Certified correlations of the spin-(3/2, ½) Heisenberg sawtooth chain

Each cell n ∈ ℤ has spins aₙ and bₙ of lengths 3/2 and ½ (ħ = 1), and

H = Σₙ [−aₙ·bₙ − bₙ·aₙ₊₁ + 1.5 aₙ·aₙ₊₁].

Bound the mean of O = bₙ·aₙ₊₁, averaged over n, in every ground state, and then other correlations.

Bounds, including those on probabilities, are rounded outwards (lower ones down, upper ones up). Widths and probabilities come from the printed bounds.

The spectrum of O runs from −1.25 to 0.75. A matrix-product state of bond dimension χ = 48 has energy at most U = −4.3527 per cell. A ground state of H is a trial state for H + tΣₙO, so if that operator's energy is at least L(t), then t⟨O⟩ ≥ L(t) − U.

For t = 1, that operator is the sum of the translates of

K = −a₁·b₁ + 0.8 a₁·a₂ + 0.7 a₂·a₃.

The cluster also holds b₂, which this operator leaves free but the sectors count. The lowest sectors of K begin at −4.312 for total spin ½, −5.171 for 3/2 and −5.171 for 5/2. So ⟨O⟩ ≥ (−5.171 + 4.3527)/1 ≥ −0.819.

Averaged over translations, any state's density matrix on the consecutive sites a₁, b₁, a₂, b₂, a₃, b₃, a₄, b₄ (written a₁…b₄) has equal marginals on its first and last six spins. Minimizing the energy over all such matrices, at round values of t picked with hindsight from the optimization below, gives:

t | L(t) | ⟨O⟩
−2 | −5.680 | ≤ 0.664
−1 | −4.998 | ≤ 0.646
−0.5 | −4.701 | ≤ 0.697
0.2 | −4.5887 | ≥ −1.180
0.5 | −4.691 | ≥ −0.677
1 | −5.041 | ≥ −0.689

With t optimized for each side, and shown rounded, the interval closes as follows. Each row rests on separate certificates, which are not printed. At infinite t, H drops out, which leaves a bound on O alone, such as an end of its spectrum. Widths are fractions of the operator's spectral range.

best cluster tried of each length, by L(0) | L(0) | best t (lower, upper) | ⟨O⟩ | width | time
a₁b₁a₂ | −5.62501 | 5.4, −∞ | −1.223 to 0.75 | 99% | 0.04 s
a₁…b₂ | −5.62501 | 5.4, −∞ | −1.223 to 0.75 | 99% | 0.07 s
a₁…a₃ | −4.617 | 0.979, −3.7 | −0.794 to 0.726 | 76% | 0.1 s
a₁…b₃ | −4.608 | 0.707, −3.05 | −0.668 to 0.722 | 70% | 0.3 s
a₁…a₄ | −4.606 | 0.654, −1.02 | −0.662 to 0.646 | 65% | 0.4 s
a₁…b₄ | −4.606 | 0.654, −1.02 | −0.662 to 0.646 | 65% | 3 s

Without any U, a₁…b₄ allows −1.25 to 0.75; with U = −3.458 (χ = 1), −1.179 to 0.75; with U = −4.164 (χ = 2), −0.870 to 0.740; with U = −4.295 (χ = 4), −0.740 to 0.691.

The same method bounds other means. The last two columns, from the density matrix that gives L(0) and from the trial state, are uncertified.

operator | spectral range | proved on a₁…b₄ | width | at L(0) | trial state
aₙ·bₙ | 2 | −0.662 to 0.646 | 65% | 0.096 | 0.104
bₙ·aₙ₊₁ | 2 | −0.662 to 0.646 | 65% | 0.096 | 0.103
aₙ·aₙ₊₁ | 6 | −3.001 to −2.625 | 6.3% | −2.942 | −2.764
bₙ·bₙ₊₁ | 1 | −0.501 to 0.25 | 75% | 0.000 | 0.004
aₙ·bₙ₊₁ | 2 | −0.879 to 0.644 | 76% | −0.110 | −0.120
bₙ·aₙ₊₂ | 2 | −0.879 to 0.645 | 76% | −0.110 | −0.120
aₙ·aₙ₊₂ | 6 | 1.394 to 2.25 | 14% | 2.163 | 1.781
bₙ·bₙ₊₂ | 1 | −0.75 to 0.25 | 100% | −0.721 | −0.377
aₙ·bₙ₊₂ | 2 | −0.879 to 0.701 | 79% | −0.110 | −0.020

These averages over n have consequences. The spins aₙ and bₙ add up to 1 with mean probability 5.2 to 70.6%. The spins bₙ and aₙ₊₁ add up to 1 with mean probability 5.2 to 70.6%. The spins aₙ and aₙ₊₁ are entangled for at least some n, as −2.625 < −2.25, the limit for separable states. The signs of ⟨aₙ·bₙ⟩, ⟨bₙ·aₙ₊₁⟩, ⟨bₙ·bₙ₊₁⟩, ⟨aₙ·bₙ₊₁⟩, ⟨bₙ·aₙ₊₂⟩, ⟨bₙ·bₙ₊₂⟩ and ⟨aₙ·bₙ₊₂⟩ stay open.